When do the charges 3 and −5 bind the state (0,2,1)?

An electron in ℝ³ has H = −½Δ − 3/r_A + 5/r_B in atomic units, with A and B fixed R apart. In ξ = (r_A+r_B)/R and η = (r_B−r_A)/R, that state has axial angular momentum m = 1, no node in ξ and 2 nodes in η. We enclose the critical distance R* beyond which its energy E is negative.

Bounds are rounded outwards (lower ones down, upper ones up). Gaps and percentages come from the printed bounds, and the last table's shares are rounded down.

Far apart it is A's n = 4 parabolic state with n₁ = 0 and n₂ = 2, and E ≈ −9/32 + 5/R + 20/R², whose first two terms cancel at R = 160/9. By scaling, a level once bound stays so as R grows. At zero energy, 2r_Ar_B·H splits into X = −∂(ξ²−1)∂ + 1/(ξ²−1) + 2Rξ and Y = −∂(1−η²)∂ + 1/(1−η²) − 8Rη. The state is bound exactly when X's lowest eigenvalue α and Y's third β have α + β < 0.
Put κ² = 4R and x = κ(ξ−1). Expand in Laguerre functions, f = √x e^(−x/2) Σ cₖLₖ⁽¹⁾(x), whose squared norms go as the binomials C(k+1,1). X is the diagonal κ(2k+2) + κ²/2 + ¼, plus D†D with D = x d/dx + ½, minus 0.5κ/(x+2κ). D†D is a sum of squares, Σ ¼C(k+1,1)[k·cₖ₋₁ − (k+2)cₖ₊₁]². The last term is −1/4 plus more squares, since f²x/(x+2κ) is the minimum of (f−d)² + xd²/(2κ) over a second series d with coefficients dₖ. On series Σ (2l+1)uₗPₗ⁽¹⁾(η) of associated Legendre functions, Y has the form Σ C(l+1,2)[(2l+1)(l²+l−8R)uₗ² + 8R(l+2)(uₗ−uₗ₊₁)²]. Dropping squares lowers every eigenvalue, setting coefficients to zero raises it, and the negative pivots of Gaussian elimination count a form's negative eigenvalues. Forms are shown rounded, but their pivots come from the exact ones.

Take κ = 8.8, so R = 19.36, and drop the squares that reach k ≥ 2 or l ≥ 13. X − 55 leaves a tail ≥ 36.5 and
1.32c₀² + 37.84c₁² + 0.25(2c₁)² + 0.25(c₀ − d₀)² + 0.5(c₁ − d₁)² + 0.02841(d₀ − d₁)²,
with the pivots 0.278 (d₀), 1.35 (c₀), 0.525 (d₁), 38.9 (c₁), so α ≥ 55. Y + 55 leaves a tail ≥ 82.1 and this matrix:
l | diagonal | to l+1 | pivot
1 | 171 | −464.6 | 171
2 | 915 | −1859 | −348
3 | 2814 | −4646 | 12754
4 | 6750 | −9293 | 5057
5 | 14025 | −16262 | −3051
6 | 26481 | −26020 | 113171
7 | 46620 | −39030 | 40638
8 | 77724 | −55757 | 40238
9 | 123975 | −76666 | 46715
10 | 190575 | −102221 | 64757
11 | 283866 | −132887 | 122507
12 | 242321 | – | 98174
With 2 negative pivots, β ≥ −55, so R* ≥ 19.36.

Take κ = 9.2, so R = 21.16, and zero the coefficients with k ≥ 2 or l ≥ 13. X − 62 leaves the form
−1.28c₀² + 34.24c₁² + 0.25(2c₁)² + 0.5c₀² + 0.75(2c₁)² + 0.25(c₀ − d₀)² + 0.5(c₁ − d₁)² + 0.02717(d₀ − d₁)² + 0.08152d₁²,
with the pivots 0.277 (d₀), −0.755 (c₀), 0.607 (d₁), 38.3 (c₁), so α < 62. Y + 62 leaves this matrix:
l | diagonal | to l+1 | pivot
1 | 192 | −507.8 | 192
2 | 1020 | −2031 | −323
3 | 3108 | −5078 | 15874
4 | 7380 | −10157 | 5755
5 | 15180 | −17774 | −2744
6 | 28392 | −28439 | 143510
7 | 49560 | −42659 | 43924
8 | 82008 | −60941 | 40579
9 | 129960 | −83794 | 38440
10 | 198660 | −111725 | 16000
11 | 294492 | −145242 | −485660
12 | 425100 | – | 468536
With 3 negative pivots, β < −62, so R* < 21.16.

With R tuned, longer cuts close in on R*:
Laguerre terms | Legendre terms | R* ≥ | R* < | gap/R* | time
2 | 4 | 9.00 | none | – | 10 ms
2 | 6 | 11.6 | none | – | 7 ms
2 | 8 | 17.1 | 28.9 | 58% | 10 ms
2 | 10 | 18.6 | 21.1 | 12% | 10 ms
2 | 12 | 20.09 | 20.40 | 1.5% | 20 ms
3 | 14 | 20.3642 | 20.3668 | 0.013% | 20 ms
4 | 16 | 20.36581 | 20.36635 | 0.0027% | 30 ms
6 | 16 | 20.366306 | 20.366321 | 7.4×10⁻⁵% | 30 ms
The estimate 160/9 was 13% too small.

Past 20.4, separation at E < 0 encloses the energy:
R | E | share of −9/32, at least | large-R series
22 | [−0.0211, −0.0210] | 7.4% | −0.0127
26 | [−0.0629, −0.0628] | 22% | −0.0594
33 | [−0.113, −0.112] | 39% | −0.111
41 | [−0.148, −0.147] | 52% | −0.147
61 | [−0.194, −0.193] | 68% | −0.194
100 | [−0.230, −0.229] | 81% | −0.229